Bounds on BHe₂⁷⁺ (line, R = 1.5 bohr) carried over from other molecules

Two electrons move in the continuum around fixed nuclei: He(1), B and He(2) lie on a line in that order, with spacing R, where R = 1.5. In atomic units Ĥ = h₁ + h₂ + 1/r₁₂, with h = −∇²/2 − 2/r_He(1) − 5/r_B − 2/r_He(2). Energies omit the nuclear repulsion, 2·10/1.5 + 4/3 ≈ 14.667. The point group is D∞h, of whose rotations about the z axis only multiples of 45° are used to sort the states. How well do certified results for other charges and sizes bound the energy E of its lowest singlet and triplet, with no new integral?

Bounds are rounded outwards (lower ones down, upper ones up), with L/κ and its weighted sum rounded down. Percentages come from the printed numbers.

Let another molecule have the certified lower bound L, and fit on some of these centres when enlarged κ times. Scaling gives κT − ΣZ/r + 1/r₁₂ ≥ L/κ with its charges Z, where T is the kinetic energy. Averaging over equivalent placings shares those charges out. From a library of solved molecules of comparable charge and size, a linear program picks some, with weights w that use no more repulsion than Ĥ has (Σw ≤ 1), and leave a share t = 1 − Σwκ ≥ 0 of T. If charges totalling z are still missing, they and tT are bounded like a hydrogenic atom, which costs z²/t for singlets and 5z²/(8t) for triplets. Then E is at least Σ wL/κ less that cost. Each row names a molecule, its charges and the centres that it is put on, and κ is the first two centres' distance here over that in the molecule (rounded up if irrational).

singlets of diatomics | L | κ | Z at He(1) | Z at B | L/κ | w
BBe⁷⁺ (5, 4) on B, He(1) | −27.413 | 1.5/1.5 = 1 | 2 | 5 | −27.413 | 1
weighted sum |  | 1 | 2 | 5 | −27.4130 | 1

No charge is missing, so E ≥ −27.4130.

singlets of up to three centres | L | κ | Z at He(1) | Z at B | L/κ | w
BLiH⁷⁺ (3, 5, 1) on He(1), B, He(2) | −27.377 | 1.5/1.5 = 1 | 2 | 5 | −27.377 | 1
weighted sum |  | 1 | 2 | 5 | −27.3770 | 1

No charge is missing, so E ≥ −27.3770. From above, the library's best singlet trial function for this shape, that of BHeH⁶⁺ (2, 5, 1) on He(1), B, He(2), with κ = 1, has T ≤ 22.017, 1/r₁₂ ≤ 2.813 and Σ1/r ≥ 1.338 at He(1), 9.371 at B and 1.330 at He(2), so E ≤ 22.017 + (2.813 − 2·1.338 − 5·9.371 − 2·1.330) ≤ −27.361.

triplets of diatomics | L | κ | Z at He(1) | Z at B | L/κ | w
BBe⁷⁺ (5, 4) on B, He(1) | −25.865 | 1.5/1.5 = 1 | 2 | 5 | −25.865 | 1
weighted sum |  | 1 | 2 | 5 | −25.8650 | 1

No charge is missing, so E ≥ −25.8650.

triplets of up to three centres | L | κ | Z at He(1) | Z at B | L/κ | w
LiHe₂⁵⁺ (2, 3, 2) on He(1), B, He(2) | −10.056 | 1.5/2 = 0.75 | 2 | 3 | −13.408 | 2/11
BeHe₂⁶⁺ (2, 4, 2) on He(1), B, He(2) | −15.470 | 1.5/1.5 = 1 | 2 | 4 | −15.470 | 2/11
CHeH⁷⁺ (2, 6, 1) on He(1), B, He(2) | −26.127 | 1.5/1.5 = 1 | 1.5 | 6 | −26.127 | 6/11
B₃¹³⁺ (5, 5, 5) on He(1), B, He(2) | −41.816 | 1.5/1 = 1.5 | 5 | 5 | −27.878 | 1/11
weighted sum |  | 1 | 2 | 5 | −22.0360 | 1

No charge is missing, so E ≥ −22.0360. From above, the library's best triplet trial function for this shape, that of LiH₂³⁺ (1, 3, 1) on He(1), B, He(2), with κ = 0.6, has T ≤ 5.214, 1/r₁₂ ≤ 0.504 and Σ1/r ≥ 1.023 at He(1)/He(2) and 3.511 at B, so E ≤ 5.214/0.6² + (0.504 − 4·1.023 − 5·3.511)/0.6 ≤ −20.755.

Solving this system directly shows the losses. In brackets is each bound's distance from the direct upper bound, relative to the ionization energy (the ion's ground energy, from a separate trial function, less this level's upper bound: −15.167 + 27.367 = 12.200 for ¹Σg⁺, −15.167 + 20.800 = 5.633 for ³Σu⁺):

spin | direct enclosure | direct, without electron repulsion | carried lower bounds | carried upper bound
singlet | [−27.36706417, −27.36705767] | −30.362 (25%) | −27.4130 (0.38%), −27.3770 (0.081%) | −27.361 (0.050%)
triplet | [−20.801228, −20.800937] | −21.733 (17%) | −25.8650 (90%), −22.0360 (22%) | −20.755 (0.82%)

The carried bounds alone put the triplet at least 5.3250 above the singlet.